Stretching zero-point energy of ethynylsilane

Consider the 6 bonds of ethynylsilane (SMILES C#C[SiH3]), leaving out all other motion: 1 is C–C (1.217 Å, a = 1.89 Å⁻¹); 2 is C–Si (1.837 Å, a = 1.49 Å⁻¹); 3 is C–H (1.075 Å, a = 1.87 Å⁻¹); 4, 5 and 6 are Si–H (1.490 Å, a = 1.46 Å⁻¹). With Δrᵢ a bond's extension and aᵢ its Morse parameter, let xᵢ = aᵢΔrᵢ ∈ ℝ, pᵢ = −i∂/∂xᵢ and yᵢ = 1 − exp(−xᵢ). Wilson's kinetic matrix and B3LYP/def2-SVP force constants, rounded and without couplings under 0.4%, give symmetric matrices g and f. In cm⁻¹, H = p·gp + y·fy, with

p·gp = 10p₁² + 4.46p₂² + 63.4p₃² + 36.9(p₄² + p₅² + p₆²) − 7.9p₁p₂ − 9.9p₁p₃ − 0.88(p₂p₄ + p₂p₅ + p₂p₆) − 0.85(p₄p₅ + p₄p₆ + p₅p₆),
y·fy = 117000y₁² + 39500y₂² + 45900y₃² + 34000(y₄² + y₅² + y₆²) + 1300y₁y₂ − 1600y₁y₃ + 1500(y₂y₄ + y₂y₅ + y₂y₆) + 780(y₄y₅ + y₄y₆ + y₅y₆).

Bound its lowest eigenvalue E. All claims are about this model, not about experiment.

Bounds, including any figure marked "at least", are rounded outwards (lower ones down, upper ones up); within lower bounds, ε and d·η/2 are rounded up, and the bonds' energies down. The percentages below come from the printed numbers.

Uncoupled, each bond would be a Morse oscillator with energy √(gᵢᵢfᵢᵢ) − gᵢᵢ/4, in all 1079.165 + 418.611 + 1690.040 + 3·1110.864 = 6520.408. Since |2gᵢⱼpᵢpⱼ| ≤ ε(gᵢᵢpᵢ² + gⱼⱼpⱼ²) for ε = |gᵢⱼ|/√(gᵢᵢgⱼⱼ), and likewise for f, paying for the cross terms leaves the shares (0.211, 0.303, 0.803, 0.941, 0.941, 0.941) of the gᵢᵢ and (0.979, 0.927, 0.989, 0.955, 0.955, 0.955) of the fᵢᵢ. So E ≥ 491.08 + 222.1 + 1507.49 + 3·1053.13 = 5380.06, and with one quantum in bond 2 the next level is at least 5822.26.

Completing a square with any vector field F(x) gives p·gp ≥ div F − F·g⁻¹F. Take F = N(y − η) for a matrix N with diagonal d, so that div F = Σdᵢ(1 − yᵢ), and put η = f⁻¹d/2. What remains is a quadratic form, and

E ≥ tr N − d·η/2 whenever f − Nᵀg⁻¹N ⪰ 0.

For N = diag(619.9, 177.8, 1525.2, 1104, 1104, 1104) that matrix has the pivots 54000, 23900, 1890, 638, 479, 3.01, and E ≥ 5634.9 − 39.92. The choice N = √(gf) makes the matrix vanish. Its trace is half the sum of the harmonic frequencies 648.6, 2151.0, 2238.5, 2240.1, 2240.1, 3462.0, which before their rounding is at least 6490.10. It has d = (1057.18, 372.25, 1701.22, 1119.82, 1119.82, 1119.82) and η = (0.00462, 0.00372, 0.0186, 0.0160, 0.0160, 0.0160), whose unrounded values give d·η/2 ≤ 45.88.

From above, take the product of exp(−bᵢ(1 − mᵢ)xᵢ + bᵢyᵢ), with b = (108.2, 94.11, 26.91, 30.35, 30.35, 30.35) and means ⟨y⟩ = m = (0.00473, 0.00432, 0.0187, 0.016, 0.016, 0.016). Its energy is 3237.49 (kinetic) + 3237.47 (variances) + 46.31 (m·fm). Ritz's method multiplies it by polynomials in y. Each distance below is to the best opposite bound, 6444.22 or 6444.39, relative to the anharmonic correction 45.88.

method | bound | distance | time
N diagonal | ≥ 5594.98 | 1850% | 30 ms
N on bonds that meet (22 entries) | ≥ 6436.2 | 18% | 30 ms
N full (36 entries) | ≥ 6444.22 | 0.37% | 10 ms
degree 0 (1 function) | ≤ 6521.3 | 168% | 40 ms
degree 2 (28 functions) | ≤ 6449.6 | 12% | 40 ms
degree 4 (210 functions) | ≤ 6444.78 | 1.2% | 60 ms
degree 6 (924 functions) | ≤ 6444.42 | 0.44% | 70 ms
degree 8 (3003 functions) | ≤ 6444.39 | 0.37% | 200 ms

Temple's inequality cannot start, since 5822.26 is 622 below the trial energy. So 6444.22 ≤ E ≤ 6444.39 for ethynylsilane, and the uncoupled value is too high by at least 76.

Forcing some entries of N to zero, and maximizing its trace again, shows what the 5 kinds of pair with the largest |NᵢⱼNⱼᵢ| are worth; the loss is the fall in the lower bound. Couplings are relative to the geometric mean of the diagonal, and the correlation of the y's is the Ritz state's.

pairs | bonds | in g | in f | correlation | loss
(1,2) | C–C, C–Si | −0.591 | 0.010 | −0.303 | 440
(1,3) | C–C, C–H | −0.197 | −0.011 | −0.093 | 250
(2,3) | C–Si, C–H | 0 | 0 | −0.017 | 7.3
(2,4) (2,5) (2,6) | C–Si, Si–H | −0.034 | 0.020 | −0.025 | 4.3
(1,4) (1,5) (1,6) | C–C, Si–H | 0 | 0 | 0.001 | 0.39

For other masses, recalculate the full N, and the Ritz value at degree 8 with b and m adapted to the new g. A deuteron on bond 3 makes g₃₃ = 34.18 and 5988.20 ≤ E ≤ 5988.39. A deuteron on bond 4 makes g₄₄ = 19.09 and 6133.78 ≤ E ≤ 6133.95. In this model deuterium therefore prefers bond 3 (C–H), by at least 140 cm⁻¹.

Gaps and ratios use the printed bounds unless stated. Intermediate decimals and uncertified values are each rounded from full precision. The final lower bound is that of the full N, kept to eight decimals.